A lower bound worked in full for Se₂⁻, (5e, 4o)

The bond length is set to 2.28 Å. H is the Coulomb Hamiltonian of 5 electrons in the 4 natural orbitals of a ²B₃g CASSCF/def2-SVP solution, with 32 inner orbitals (8 ag, 1 b₁g, 3 b₂g, 3 b₃g, 1 au, 8 b₁u, 4 b₂u, 4 b₃u) kept full.

Orbitals (D2h labels; main atomic weights):
1 (b₂g): π*; Se 4p 99%
2 (ag): σ; Se 4p 97%
3 (b₃g): π*; Se 4p 99%
4 (b₁u): σ*; Se 4p 87%, Se 4s 11%

With E_pq = Σ_σ a†_pσ a_qσ, and leaving out the constant energy of the nuclei and inner orbitals, H = Σ h_pq E_pq + ½ Σ (pq|rs)(E_pq E_rs − δ_qr E_ps). The integrals below, rounded to whole millihartrees (mEh), define this finite model, whose lower bounds say nothing about the continuum. Those not related to them by permutation symmetry are zero.
h₁₁ = −1243, h₂₂ = −1459, h₃₃ = −1236, h₄₄ = −1131
(11|11) = 309, (22|22) = 364, (33|33) = 310, (44|44) = 369, (11|22) = 300, (11|33) = 282, (11|44) = 307, (22|33) = 300, (22|44) = 360, (33|44) = 307
(12|12) = 13, (13|13) = 14, (14|14) = 16, (23|23) = 13, (24|24) = 95, (34|34) = 16

Enclose its lowest doublet energy E by a trial state and a certificate short enough to check.

Energy bounds are rounded outwards (lower ones down, upper ones up), and floors on eigenvalues and the certificate's constant are rounded down. Gaps come from the printed energies.

The determinant Φ with occupations |2210⟩ has E₀ = 2h₁₁ + 2h₂₂ + h₃₃ + (11|11) + (22|22) + 4(11|22) + 2(11|33) + 2(22|33) − 2(12|12) − (13|13) − (23|23) = −3656. These orthogonal functions have its spin:
E₄₂²Φ/2, with coupling to Φ (24|24) = 95, lies −2h₂₂ + 2h₄₄ − (22|22) + (44|44) − 4(11|22) + 4(11|44) − 2(22|33) + 2(33|44) + 2(12|12) − 2(14|14) + (23|23) − (34|34) = 694 above it
E₄₁²Φ/2, with coupling to Φ (14|14) = 16, lies −2h₁₁ + 2h₄₄ − (11|11) + (44|44) − 4(11|22) − 2(11|33) + 4(22|44) + 2(33|44) + 2(12|12) + (13|13) − 2(24|24) − (34|34) = 408 above it
On Φ and these, H − E₀ has the lower triangle [0; 95, 694; 16, 13, 408]. The coefficients 1, −0.13, −0.03 give E ≤ −3656 − 13.4628/1.0178 ≤ −3669.22. Full CI, which is numerically exact, gives E ≤ −3669.243, so the correlation energy E₀ − E is 13.243 mEh.

On 5 electrons, H is a sum over pairs of K = (h + h′)/4 + v, where h and h′ act on the pair's two electrons and v is their repulsion. A doublet has on average 4 singlet and 6 triplet pairs. Each costs at least K's lowest eigenvalue for its spin (the D condition). The normalized pair 11 has 2×(−1243)/4 + 309 = −312.5, and 12 has (−1243 − 1459)/4 + 300 ± 13. Here are K's blocks, as rounded lower triangles, each with a floor on its eigenvalues that was proved by exact elimination.
Singlet 11, 22, 33, 44: [−312.5; 13.0, −365.5; 14.0, 13.0, −308.0; 16.0, 95.0, 16.0, −196.5] ≥ −408.7
Singlet 12: −362.5
Singlet 13: at least −323.8
Singlet 14: −270.5
Singlet 23: at least −360.8
Singlet 24: −192.5
Singlet 34: at least −268.8
Triplet 12: −388.5
Triplet 13: at least −351.8
Triplet 14: −302.5
Triplet 23: at least −386.8
Triplet 24: −382.5
Triplet 34: at least −300.8
So E ≥ −4×408.7 − 6×388.5 = −3965.8, a gap of 2239% of the correlation energy.

Holes give the Q condition. The full shell has the Fock elements F₁₁ = −1243 + 309 + 2×300 − 13 + 2×282 − 14 + 2×307 − 16 = 801, F₂₂ = −1459 + 364 + 2×300 − 13 + 2×300 − 13 + 2×360 − 95 = 704, F₃₃ = −1236 + 310 + 2×282 − 14 + 2×300 − 13 + 2×307 − 16 = 809 and F₄₄ = −1131 + 369 + 2×307 − 16 + 2×360 − 95 + 2×307 − 16 = 1059, and the energy tr(h + F) = −1696. Its 3 holes have −F for h and the same repulsion, and form 1.5 singlet and 1.5 triplet pairs.
Singlet 11, 22, 33, 44: [−492.0; 13.0, −340.0; 14.0, 13.0, −499.0; 16.0, 95.0, 16.0, −690.0] ≥ −715.5
Singlet 12: −439.5
Singlet 13: −509.0
Singlet 14: −607.0
Singlet 23: −443.5
Singlet 24: −426.5
Singlet 34: −611.0
Triplet 12: −465.5
Triplet 13: −537.0
Triplet 14: −639.0
Triplet 23: −469.5
Triplet 24: −616.5
Triplet 34: −643.0
So E ≥ −1696 − 1.5×715.5 − 1.5×643.0 ≥ −3733.8, a gap of 487%.

Subtracting squares first does better. Let γ_pq = ⟨E_pq⟩ and Γ_pq,rs = Σ_στ ⟨a†_pσ a†_qτ a_sτ a_rσ⟩ = Γ_qp,sr = Γ_rs,pq in a real state, so that ⟨H⟩ = Σ h_pq γ_pq + ½ Σ (pr|qs) Γ_pq,rs. ‖B‖² is ⟨B†B⟩ summed over any spin components, P†_pq = a†_p↑a†_q↓ + a†_q↑a†_p↓ (one term if p = q), and σ_pq = a†_p σ a_q with Pauli's matrices.
s₁ = ‖σ₂₄ − 0.14σ₄₂‖² = 0.0588γ₂₂ + 3γ₄₄ − 2.0392Γ₂₄,₂₄ − 1.0196Γ₂₄,₄₂ + 0.84Γ₂₂,₄₄
s₂ = ‖σ₄₄ − 0.72σ₂₂‖² = 1.5552γ₂₂ + 3γ₄₄ − 1.5552Γ₂₂,₂₂ + 1.44Γ₂₄,₂₄ + 2.88Γ₂₄,₄₂ − 3Γ₄₄,₄₄
s₃ = ‖P†₂₂ + 0.14P†₄₄ + 0.04P†₃₃‖² = 1.0212 − γ₂₂ − 0.0016γ₃₃ − 0.0196γ₄₄ + 0.5Γ₂₂,₂₂ + 0.0008Γ₃₃,₃₃ + 0.0098Γ₄₄,₄₄ + 0.04Γ₂₂,₃₃ + 0.14Γ₂₂,₄₄ + 0.0056Γ₃₃,₄₄
s₄ = ‖σ₂₂ + 0.72σ₄₄‖² = 3γ₂₂ + 1.5552γ₄₄ − 3Γ₂₂,₂₂ − 1.44Γ₂₄,₂₄ − 2.88Γ₂₄,₄₂ − 1.5552Γ₄₄,₄₄
s₅ = ‖P†₂₂ + 0.47P†₁₁ + 0.15P†₄₄‖² = 1.2434 − 0.2209γ₁₁ − γ₂₂ − 0.0225γ₄₄ + 0.11045Γ₁₁,₁₁ + 0.5Γ₂₂,₂₂ + 0.01125Γ₄₄,₄₄ + 0.47Γ₁₁,₂₂ + 0.0705Γ₁₁,₄₄ + 0.15Γ₂₂,₄₄
s₆ = ‖P†₃₃ + 0.9P†₁₁‖² = 1.81 − 0.81γ₁₁ − γ₃₃ + 0.405Γ₁₁,₁₁ + 0.5Γ₃₃,₃₃ + 0.9Γ₁₁,₃₃
s₇ = ‖σ₁₁‖² = 3γ₁₁ − 3Γ₁₁,₁₁
s₈ = ‖P†₁₁ − 0.47P†₂₂ − 0.03P†₄₄‖² = 1.2218 − γ₁₁ − 0.2209γ₂₂ − 0.0009γ₄₄ + 0.5Γ₁₁,₁₁ + 0.11045Γ₂₂,₂₂ + 0.00045Γ₄₄,₄₄ − 0.47Γ₁₁,₂₂ − 0.03Γ₁₁,₄₄ + 0.0141Γ₂₂,₄₄

In ⟨H⟩ − 3s₁ − 49.3s₂ − 263s₃ − 20.2s₄ − 34s₅ − 14.2s₆ − 2.8s₇ − 11s₈, these coefficients change:
constant: −1.0212×263 − 1.2434×34 − 1.81×14.2 − 1.2218×11 ≥ −350
γ₁₁: −1243 + 0.2209×34 + 0.81×14.2 − 3×2.8 + 11 ≈ −1221.39
γ₂₂: −1459 − 0.0588×3 − 1.5552×49.3 + 263 − 3×20.2 + 34 + 0.2209×11 ≈ −1297.02
γ₃₃: −1236 + 0.0016×263 + 14.2 ≈ −1221.38
γ₄₄: −1131 − 3×3 − 3×49.3 + 0.0196×263 − 1.5552×20.2 + 0.0225×34 + 0.0009×11 ≈ −1313.39
Γ₁₁,₁₁: 154.5 − 0.11045×34 − 0.405×14.2 + 3×2.8 − 0.5×11 ≈ 147.89
Γ₂₂,₂₂: 182 + 1.5552×49.3 − 0.5×263 + 3×20.2 − 0.5×34 − 0.11045×11 ≈ 169.56
Γ₂₄,₂₄: 360 + 2.0392×3 − 1.44×49.3 + 1.44×20.2 ≈ 324.21
Γ₂₄,₄₂: 95 + 1.0196×3 − 2.88×49.3 + 2.88×20.2 ≈ 14.25
Γ₃₃,₃₃: 155 − 0.0008×263 − 0.5×14.2 ≈ 147.69
Γ₄₄,₄₄: 184.5 + 3×49.3 − 0.0098×263 + 1.5552×20.2 − 0.01125×34 − 0.00045×11 ≈ 360.85
Γ₁₁,₂₂: 13 − 0.47×34 + 0.47×11 = 2.19
Γ₁₁,₃₃: 14 − 0.9×14.2 = 1.22
Γ₁₁,₄₄: 16 − 0.0705×34 + 0.03×11 ≈ 13.93
Γ₂₂,₃₃: 13 − 0.04×263 = 2.48
Γ₂₂,₄₄: 95 − 0.84×3 − 0.14×263 − 0.15×34 − 0.0141×11 ≈ 50.4
Γ₃₃,₄₄: 16 − 0.0056×263 ≈ 14.53
Sharing each, unrounded, among its equal moments gives new integrals, and a new K.
Singlet 11, 22, 33, 44: [−314.91; 2.19, −309.40; 1.22, 2.48, −315.31; 13.93, 50.40, 14.53, 65.01] ≥ −316.58
Singlet 12: at least −316.61
Singlet 13: at least −314.70
Singlet 14: at least −310.70
Singlet 23: at least −316.60
Singlet 24: at least −314.14
Singlet 34: at least −310.70
Triplet 12: at least −342.61
Triplet 13: at least −342.70
Triplet 14: at least −342.70
Triplet 23: at least −342.60
Triplet 24: at least −342.64
Triplet 34: at least −342.70
So E ≥ −350 − 4×316.61 − 6×342.70 = −3672.64, a gap of 26%, and with the short trial state −3672.64 ≤ E ≤ −3669.22.

What each square buys, with the weights optimized afresh each time:
square | E ≥ with those up to it | E ≥ with all but it
s₁ | −3832.6 | −3673.4
s₂ | −3810.0 | −3754.9
s₃ | −3737.7 | −3778.0
s₄ | −3712.2 | −3724.3
s₅ | −3685.4 | −3700.8
s₆ | −3679.1 | −3682.7
s₇ | −3674.2 | −3679.1
s₈ | −3671.4 | −3674.2

A semidefinite program over all squares of aa, a†a† and a†a (DQG) certifies −3669.287 (a gap of 0.33%, in 0.08 s). Adding T1 and T2′, the sums of two squares of cubic operators whose three-electron terms cancel, gives −3669.244 (exact but for rounding).